The one-dimensional soft-Coulomb model of He₃²⁺

Four electrons on a continuous line repel by w(r) = 1/√(r² + 1), in atomic units. Fixed nuclei of charges 2, 2 and 2 at x = −3.5, −0.5 and 3.5 attract each with v(x) = −2/√((x + 3.5)² + 1) − 2/√((x + 0.5)² + 1) − 2/√((x − 3.5)² + 1). E is the lowest singlet, and E′ the lowest triplet. Nuclear repulsion is not included.

Bounds, including those on v, orbital energies and Onsager's cost, are rounded outwards (lower ones down, upper ones up). Gaps and the percentage recovered come from the printed numbers.

Cutting the line at ±11 with Neumann conditions can only lower E, and v ≥ −0.592 outside. With one, two, three or four electrons out there, their repulsion dropped and the rest bounded as below, the energy is at least −6.704 − 0.592 = −7.296, −4.867 − 2 × 0.592 = −6.051, −2.709 − 3 × 0.592 = −4.485 or −4 × 0.592 = −2.368. So a lower bound for |x| < 11 holds on the whole line, up to −7.296.

At the nuclei, v(−3.5) = −2 − 2/√10 − 2/√50 = −2.915, v(−0.5) = −2/√10 − 2 − 2/√17 = −3.118 and v(3.5) = −2/√50 − 2/√17 − 2 = −2.768. Inside the cuts, orbitals 1 to 4 have energies of at least −2.709, −2.411, −2.287, −1.865. Dropping w gives E ≥ −2 × 2.709 − 2 × 2.411 = −10.240.

Onsager: w is positive definite, so the four electrons with countercharges 1.1, 1.3 and 1.1 at −3.5, −0.5 and 3.5 have energy ≥ 0, self-terms included. In place of their repulsion, v becomes −0.9/√((x + 3.5)² + 1) − 0.7/√((x + 0.5)² + 1) − 0.9/√((x − 3.5)² + 1), at a cost of ½(4 + 1.1² + 1.3² + 1.1²)w(0) + 1.43w(3) + 1.43w(4) + 1.21w(7) ≤ 5.026. The new levels inside the cuts give E ≥ −2 × 1.054 − 2 × 0.928 − 5.026 = −8.990, recovering 56% of w's effect (about 2.25).

A preliminary trial state gives E ≤ −7.98. Bazley's inequality w ≥ P[P(w + c)⁻¹P]⁻¹P − c holds for any projection P and shift c > 0. If P keeps the orbital products with energy under the cutoff −7.98 + 6c, all others stay at or above −7.98, and a finite matrix gives the bound. Projected singly, the pairs in the orbitals (1,1,2,2), even or odd under exchange, would trade means for harmonic means:
pair | number | ⟨w⟩ | 1/⟨1/(w + 0.02)⟩ − 0.02
(1,1) even | 1 | 0.656 | 0.556
(1,2) odd | 3 | 0.486 − 0.121 ≈ 0.365 | 0.319
(1,2) even | 1 | 0.486 + 0.121 ≈ 0.607 | 0.486
(2,2) even | 1 | 0.506 | 0.343
First order is about −10.240 + 0.656 + 3 × 0.365 + 0.607 + 0.506 ≈ −7.376. The cutoff −7.86 keeps 102 singlets and gives −8.000. The best trial state's main configurations in the first eight orbitals have these uncertified weights.
orbitals | energy | in that matrix's lowest state | in the best trial state
(1,1,2,3) | −2 × 2.709 − 2.411 − 2.287 = −10.116 | 0.5377 | 0.5333
(1,1,2,2) | −2 × 2.709 − 2 × 2.411 = −10.240 | 0.2513 | 0.2502
(1,2,2,3) | −2.709 − 2 × 2.411 − 2.287 = −9.818 | 0.0538 | 0.0549
(1,1,2,4) | −2 × 2.709 − 2.411 − 1.865 = −9.694 | 0.0540 | 0.0528
(1,2,3,3) | −2.709 − 2.411 − 2 × 2.287 = −9.694 | 0.0247 | 0.0261
(1,2,3,4) | −2.709 − 2.411 − 2.287 − 1.865 = −9.272 | 0.0121 | 0.0129
(1,1,3,3) | −2 × 2.709 − 2 × 2.287 = −9.992 | 0.0134 | 0.0120
all others | – | 0.0530 | 0.0578

Rayleigh–Ritz with walls at ±11 gives upper bounds, and gaps are relative to w's effect, 2.25.
c | cutoff | Neumann states | lower | upper | gap | time
0.02 | −7.86 | 102 | −8.000 | −7.983 | 0.76% | 70 ms
0.15 | −7.08 | 248 | −7.9919 | −7.9861 | 0.26% | 0.11 s
0.3 | −6.18 | 600 | −7.9894 | −7.9869 | 0.11% | 0.26 s
0.5 | −4.98 | 1497 | −7.98814 | −7.98718 | 0.043% | 1.5 s
With fewer states, Neumann cuts at ±5 give −8.167 inside but only −8.599 outside, and walls there give −7.791. Neumann cuts at ±7 give −7.992 inside and −7.749 outside, and walls there give −7.984. Altogether −7.98814 ≤ E ≤ −7.98718.

The same method encloses the other state.
state | bound without w (inside the cuts) | main orbitals and weight | lower | upper | minus E
lowest triplet | −10.116 | (1,1,2,3), 84% | −7.9605 | −7.9577 | [0.02668, 0.03044]

Moving the three nuclei gives:
spacings | nuclear repulsion | that plus E | E′ − E (≥ 0 by Lieb–Mattis)
2, 3 | 4w(2) + 4w(3) + 4w(5) = 3.8382 | [−5.2308, −5.2275] | [0.1667, 0.1737]
2.5, 3.5 | 4w(2.5) + 4w(3.5) + 4w(6) = 3.2420 | [−5.2206, −5.2179] | [0.0775, 0.0834]
3, 4 | 4w(3) + 4w(4) + 4w(7) = 2.800739 | [−5.18741, −5.18644] | [0.02668, 0.03044]
3.5, 4.5 | 4w(3.5) + 4w(4.5) + 4w(8) = 2.4627 | [−5.1679, −5.1636] | [0.0039, 0.0128]
4.5, 5.5 | 4w(4.5) + 4w(5.5) + 4w(10) = 1.9813 | [−5.1494, −5.1447] | [0, 0.0051]
The total rises at each step outwards.